Contact forces on a line: energy bounds for AAABC with masses 3 : 3 : 2

Particles on a continuous line, at zero total momentum, have H = Σpᵢ²/2mᵢ − Σgᵢⱼ δ(xᵢ − xⱼ), with ħ = 1, masses m_A = 3, m_B = 3 and m_C = 2, and couplings g_AA = 1, g_AB = 1, g_AC = 1 and g_BC = 4. Like particles are bosons. Bound the bottom E of the spectrum of AAABC, and test its stability.

Bounds given as decimals are rounded outwards (lower ones down, upper ones up), and decimal values of ε down. Percentages come from the printed numbers.

Pairs. If the kinetic energy is shared out as Σaᵢⱼpᵢⱼ², with pᵢⱼ conjugate to xᵢ − xⱼ, each attractive pair contributes at least −g²/4a. With μ the reduced mass, the naive a = 1/(8μ) drops the pairs' overall motion, and Hall and Post's a = (mᵢ + mⱼ)/(2μΣm) does not. Their optimized version also mixes spectators' momenta into each pᵢⱼ (particles are numbered alphabetically). Percentages are gaps to the best upper bound, relative to its size.
The attractive pairs AA, AB, AC and BC get a = (1/12, 1/12, 5/48, 5/48) and E ≥ 3 × (−3) + 3 × (−3) + 3 × (−12/5) − 192/5 = −318/5 (149%), or a = (1/7, 1/7, 25/168, 25/168) and E ≥ 3 × (−7/4) + 3 × (−7/4) + 3 × (−42/25) − 672/25 = −2121/50 (66%). With p₁₂ = (p₁ − p₂)/2, p₁₄ = (p₁ − p₄)/2 − (1/10)(p₂ + p₃) − (1/4)p₅, p₁₅ = (p₁ − p₅)/2 − (1/22)(p₂ + p₃) − (2/11)p₄ and p₄₅ = (p₄ − p₅)/2 + (1/12)(p₁ + p₂ + p₃), the shares can be a = (0.12091, 0.11534, 0.11582, 0.35986), rounded down, and E ≥ −30.30 (19%).

Orderings. Cut space into the orderings of the particles, and split each contact's g into shares y and y′ for the two orderings that meet there. In one ordering, give the particles numbers u that step up by y from left to right. Completing the squares |∂ᵢΨ + 2mᵢuᵢΨ|², with Σmu shifted to 0, absorbs those shares and leaves the energy ε = −2[Σmu² − (Σmu)²/Σm], so E ≥ min ε. One choice is y = g/2. Another is Barta's, 2mᵢuᵢ = −∂ᵢ ln ψ for ψ = exp(−Σκᵢⱼ|xᵢ − xⱼ|) with κ = μg, and then ε is ψ's local energy. Mirror images are counted together.
Here κ = 3/2 (AA), 3/2 (AB), 6/5 (AC) and 24/5 (BC).
ordering | ε for y = g/2 | 2mu from ψ | its ε
AAABC | −234/7 | −57/10, −27/10, 3/10, −3/10, 42/5 | −243/10
AAACB | −306/7 | −57/10, −27/10, 3/10, −6/5, 93/10 | −1071/50
AABAC | −90/7 | −57/10, −27/10, −33/10, 33/10, 42/5 | −279/10
AABCA | −54 | −57/10, −27/10, −33/10, 6, 57/10 | −1143/50
AACAB | −15 | −57/10, −27/10, −18/5, 27/10, 93/10 | −51/2
AACBA | −402/7 | −57/10, −27/10, −18/5, 63/10, 57/10 | −219/10
ABAAC | −90/7 | −57/10, −63/10, 3/10, 33/10, 42/5 | −63/2
ABACA | −405/28 | −57/10, −63/10, 3/10, 6, 57/10 | −1323/50
ACAAB | −405/28 | −57/10, −6, −3/10, 27/10, 93/10 | −1503/50
BAAAC | −90/7 | −93/10, −27/10, 3/10, 33/10, 42/5 | −351/10
Halving is limited by AACBA, where u = (0, 1/2, 1, 3, 7/2) and E ≥ −2[133/2 − 23²/14] = −402/7 (125%). Barta's choice is limited by BAAAC, and gives E ≥ −351/10 (37%).

Best shares. Maximizing min ε, with y + y′ ≥ g at each contact, is a convex problem, whose solution is rounded here. The last column compares its multipliers with the orderings' probabilities in the best one-term trial state, each rounded so that they add up to 1.
ordering | y | ε | probability
AAABC | 0.5, 0.5, 0.058, 2.069 | −25.62 | 0.132 / 0.139
AAACB | 0.5, 0.5, −0.2, 1.931 | −25.63 | 0.110 / 0.119
AABAC | 0.5, 0.103, 0.942, 1.417 | −25.63 | 0.105 / 0.100
AABCA | 0.5, 0, 2.024, −0.417 | −25.63 | 0.127 / 0.133
AACAB | 0.5, −0.181, 1.2, 1.044 | −25.61 | 0.085 / 0.087
AACBA | 0.5, −0.317, 1.976, −0.044 | −25.63 | 0.122 / 0.133
ABAAC | 0.131, 0.897, 0.5, 1.303 | −25.61 | 0.085 / 0.075
ABACA | 0.045, 1, 1.317, −0.303 | −25.63 | 0.100 / 0.100
ACAAB | −0.192, 1.181, 0.5, 0.955 | −25.61 | 0.071 / 0.065
BAAAC | 0.869, 0.5, 0.5, 1.192 | −25.63 | 0.063 / 0.049
So E ≥ −25.63, and with six decimals in y, E ≥ −25.620 (0.32%, 0.09 s).

Upper bounds. The state exp(−Σ c × gap between neighbours) is continuous if each rate c depends only on the two groups that the gap separates, and an ordering then has weight Π1/c, as does its mirror image.
Barta's ψ has c = 57/10 (A|AABC), 93/10 (B|AAAC), 42/5 (C|AAAB), 42/5 (AA|ABC), 12 (AB|AAC), 117/10 (AC|AAB) and 81/10 (BC|AAA), and the weighted mean of its ε gives E ≤ −25.35. Rates (6.1, 9.4, 8.1, 9, 12, 12, 8.7) give −25.443, and a sum of six such terms gives −25.538 (5.6 s).

Result. The same method bounds the fragments, whose energies are the break-up thresholds. For the whole cluster, −25.620 ≤ E ≤ −25.538. The thresholds obey E(AABC) ≥ −17.504, E(ABC) + E(AA) ≥ −13.144, E(AAA) + E(BC) ≥ −12.600 and E(AAAB) ≥ −7.500, and the rest are no lower than the last, so AAABC is stable by at least 8.0.